Moment hierarchy for the spin-1 Heisenberg model on a modulated simple cubic lattice, J = (0.4, 1, 0.6)

Spins 1 sit on an infinite simple cubic lattice with a periodic pattern of couplings. Its 3D cell has two sites (A, B), and A(1,0,0) is A shifted by (1,0,0) cells. Each cell's six bonds form three symmetry classes:
class 1, J₁ = 0.4: A–A(1,0,0) (making chains)
class 2, J₂ = 1: B–B(1,0,0) (making chains)
class 3, J₃ = 0.6: A–B, A–B(0,1,0), A–B(0,0,1), A–B(0,1,1) (making sheets)
H = Σ J Sᵢ·Sⱼ counts each bond once, with ħ = 1. Bound the ground-state energy per site, e.

Bounds and proved ranges are rounded outwards (lower ends down, upper ends up), and a tiny safety margin can shift even round values. Gaps and percentages come from the printed numbers.

Let c₁, c₂, c₃ be the means of ⟨S·S⟩ over each class. Then e = 0.2 c₁ + 0.5 c₂ + 1.2 c₃. Squares give a first bound. Their four-spin terms cancel by S×S = iS, and an unbonded pair is given its extreme S·S.
Let S be A's spin, and L₁ the sum over A(1,0,0), A(−1,0,0) and L₃ the sum over B, B(0,1,0), B(0,0,1), B(0,1,1). For U = −6.29 S − L₁ − 0.85 L₃ + iS×(L₁ + 0.85 L₃) and V = 6.29 + S·(L₁ + 0.85 L₃),
  0 ≤ U†·U + V² = 118.6923 + 34.74 S·L₁ + 29.9115 S·L₃ + 3L₁² + 5.1 L₁·L₃ + 2.1675 L₃².
On average S·L₁ = 2c₁, S·L₃ = 4c₃, L₁² ≤ 6, L₁·L₃ ≤ 8 and L₃² ≤ 20, so 69.48 c₁ + 119.646 c₃ ≥ −220.8423.
Let S be B's spin, and L₂ the sum over B(1,0,0), B(−1,0,0) and L₃ the sum over A, A(0,−1,0), A(0,0,−1), A(0,−1,−1). For U = −6.29 S − L₂ − 0.85 L₃ + iS×(L₂ + 0.85 L₃) and V = 6.29 + S·(L₂ + 0.85 L₃),
  0 ≤ U†·U + V² = 118.6923 + 34.74 S·L₂ + 29.9115 S·L₃ + 3L₂² + 5.1 L₂·L₃ + 2.1675 L₃².
On average S·L₂ = 2c₂, S·L₃ = 4c₃, L₂² ≤ 6, L₂·L₃ ≤ 8 and L₃² ≤ 20, so 69.48 c₂ + 119.646 c₃ ≥ −220.8423.
Multiplying by 0.002879 and 0.007151 and adding gives e ≥ −2.21505 + R, with the remainder R = −0.00004 c₁ + 0.00315 c₂ − 0.00005 c₃ (rounded away from zero). Since c₁ ≤ 1, c₂ ≥ −2 and c₃ ≤ 1, R ≥ −0.00639. So e ≥ −2.2215.

Any state bounds e from above. These repeat a unit along the given cell vectors, perhaps with commuting or disjoint gates on top, so that interval arithmetic can evaluate them on the infinite lattice.
optimized unit | repeated by | e ≤
four unentangled spins | (2,0,0) (0,1,0) (0,0,1) | −1.9 + 10⁻⁶
four spins with 12 commuting gates exp(−iθSᶻSᶻ), one a bond, in local axes | (2,0,0) (0,1,0) (0,0,1) | −2.0712
one 8-site cluster | (2,0,0) (0,1,1) (0,1,−1) | −1.9925
two 8-site clusters joined by four 3-site and two 2-site gates | (2,0,0) (0,2,0) (0,0,2) | −2.0442

The matrix ⟨P†Q⟩ over any list of operators is positive semidefinite in every state. A ground state averaged over symmetries keeps its energy, so entries can be equated under translations and 16 point operations, and many vanish or coincide by spin symmetries and time reversal. Optimizing over the remaining entries, or moments, is a semidefinite program, whose dual certificate is verified in interval arithmetic. Lists are centred on A and B, with 1 included, and reach is the sum of an operator's sites' distances from the centre, in bonds. For example, with A, A(1,0,0), B as sites 0 to 2, the matrix's real part, summed over components, includes
P \ Q | S₀ | S₁ | S₂ | iS₀×S₁ | iS₀×S₂
S₀ | 2 | c₁ | c₃ | −c₁ | −c₃
S₁ | c₁ | 2 | ⟨S₁·S₂⟩ | c₁ | 0
S₂ | c₃ | ⟨S₁·S₂⟩ | 2 | 0 | c₃
iS₀×S₁ | −c₁ | c₁ | 0 | 4 − c₁ − ⟨(S₀·S₁)²⟩ | 2⟨S₁·S₂⟩ − Re⟨(S₀·S₁)(S₀·S₂)⟩
iS₀×S₂ | −c₃ | 0 | c₃ | 2⟨S₁·S₂⟩ − Re⟨(S₀·S₁)(S₀·S₂)⟩ | 4 − c₃ − ⟨(S₀·S₂)²⟩

rung | operators added (how many at each centre) | moments | e ≥ | relative gap to −2.0712 | uncertified c₁, c₂, c₃ | seconds
1 | Sᵢ to reach 1 (7+7) | 10 | −3.8001 | 83% | −2.00, −2.00, −2.00 | <0.1
2 | Sᵢ to reach 3 (63+63) | 78 | −3.8001 | 83% | −2.00, −2.00, −2.00 | <0.1
3 | Sᵢ·Sⱼ on bonds to reach 5 (114+114) | 312 | −3.8001 | 83% | −2.00, −2.00, −2.00 | 0.2
4 | Sᵢ×Sⱼ on bonds to reach 3 (36+36) | 436 | −2.1835 | 5.4% | −1.11, −1.20, −1.13 | 0.5
5 | rank-2 SᵢSⱼ on bonds to reach 3 (36+36) | 436 | −2.1834 | 5.4% | −1.11, −1.20, −1.13 | 0.5
6 | products of spins two steps apart to reach 2 (99+99) | 1139 | −2.1292 | 2.8% | −1.11, −1.17, −1.10 | 1
7 | three-spin products to reach 2 (60+60) | 1327 | −2.1283 | 2.8% | −1.10, −1.17, −1.10 | 3
8 | Sᵢ to reach 5 (231+231); Sᵢ·Sⱼ on bonds to reach 7 (264+264); Sᵢ×Sⱼ on bonds to reach 5 (114+114); rank-2 SᵢSⱼ on bonds to reach 5 (114+114) | 4091 | −2.1150 | 2.1% | −1.09, −1.16, −1.10 | 30
Rank 2 is the symmetric traceless part of the tensor product, and pairs two steps apart get all three products. Three-spin products live on connected triples, as Sᵢ(Sⱼ·Sₖ) and Sᵢ·(Sⱼ×Sₖ). The levels of a two-arm star require 2c₁ ≥ −3, but rungs 1, 2 and 3 have −4.00, −4.00 and −4.00. Rung 4 has −2.22.

Starting from rung 7's −2.1283, each group of operators is either dropped or extended by one shell, and the extensions' gains were used to choose rung 8:
operators | e ≥ if dropped | next reach (how many) | moments | e ≥ if extended
Sᵢ | −2.2226 | 4 (129+129) | 1899 | −2.1201
Sᵢ·Sⱼ on bonds | −2.1434 | 7 (264+264) | 1959 | −2.1282
Sᵢ×Sⱼ on bonds | −2.1836 | 5 (114+114) | 2051 | −2.1210
rank-2 SᵢSⱼ on bonds | −2.1283 | 5 (114+114) | 2051 | −2.1283
products of spins two steps apart | −2.1548 | not run | – | –
three-spin products | −2.1292 | 3 (180+180) | 2413 | −2.1276
Dropping Sᵢ costs most, 0.0943 or 165% of that rung's gap. Of the extensions that were run, that of Sᵢ gains most, 0.0082 or 14% of that rung's gap.

Rung 8 raises the −2.2215 worked out above to −2.1150, with a separate certificate that isn't printed. So −2.1150 ≤ e ≤ −2.0712, which is 0.1712 to 0.2150 below the unentangled state's −1.9. Quantum Monte Carlo on 1280 sites at temperature 1/20 gives an uncertified −2.0964 ± 0.0005, 42% of the way from the lower bound to the upper. Minimizing and maximizing a mean under rung 7 and e ≤ −2.0712 bounds it too.
symmetry-averaged mean | rung 8, uncertified | best trial state | proved range
c₁ | −1.093 | −1.061 | −1.278 to −0.823
c₂ | −1.162 | −1.136 | −1.304 to −0.953
c₃ | −1.096 | −1.076 | −1.168 to −0.979
S·S on A–A(0,1,0) (2 steps) | 0.947 | not run | ≥ 0.714
S·S on A–B(1,0,0) (2 steps) | 0.929 | not run | 0.805 to 0.994
S·S on A–A(1,1,0) (3 steps) | −0.945 | not run | −1.114 to −0.652
S·S on A–B(0,−1,0) (3 steps) | −0.900 | not run | not run
S·S on A–B(1,−1,0) (4 steps) | 0.896 | not run | not run

At other values of the spin S, rung 7 and a state with commuting gates, its repeating unit and angles chosen afresh for each row, give these bounds, beside the rung's uncertified means, all divided by S²:
S | e/S² ≥ | e/S² ≤ | relative gap | c₁ | c₂ | c₃ | S·S on A–A(0,1,0)
1/2 | −2.3772 | −2.2566 | 5.3% | −1.23 | −1.35 | −1.21 | 0.91
3/2 | −2.0497 | −2.0126 | 1.8% | −1.07 | −1.11 | −1.07 | 0.97
2 | −2.0114 | −1.9838 | 1.4% | −1.05 | −1.08 | −1.05 | 0.98
5/2 | −1.9887 | −1.9667 | 1.1% | −1.04 | −1.06 | −1.04 | 0.98
3 | −1.9737 | −1.9555 | 0.93% | −1.03 | −1.05 | −1.03 | 0.98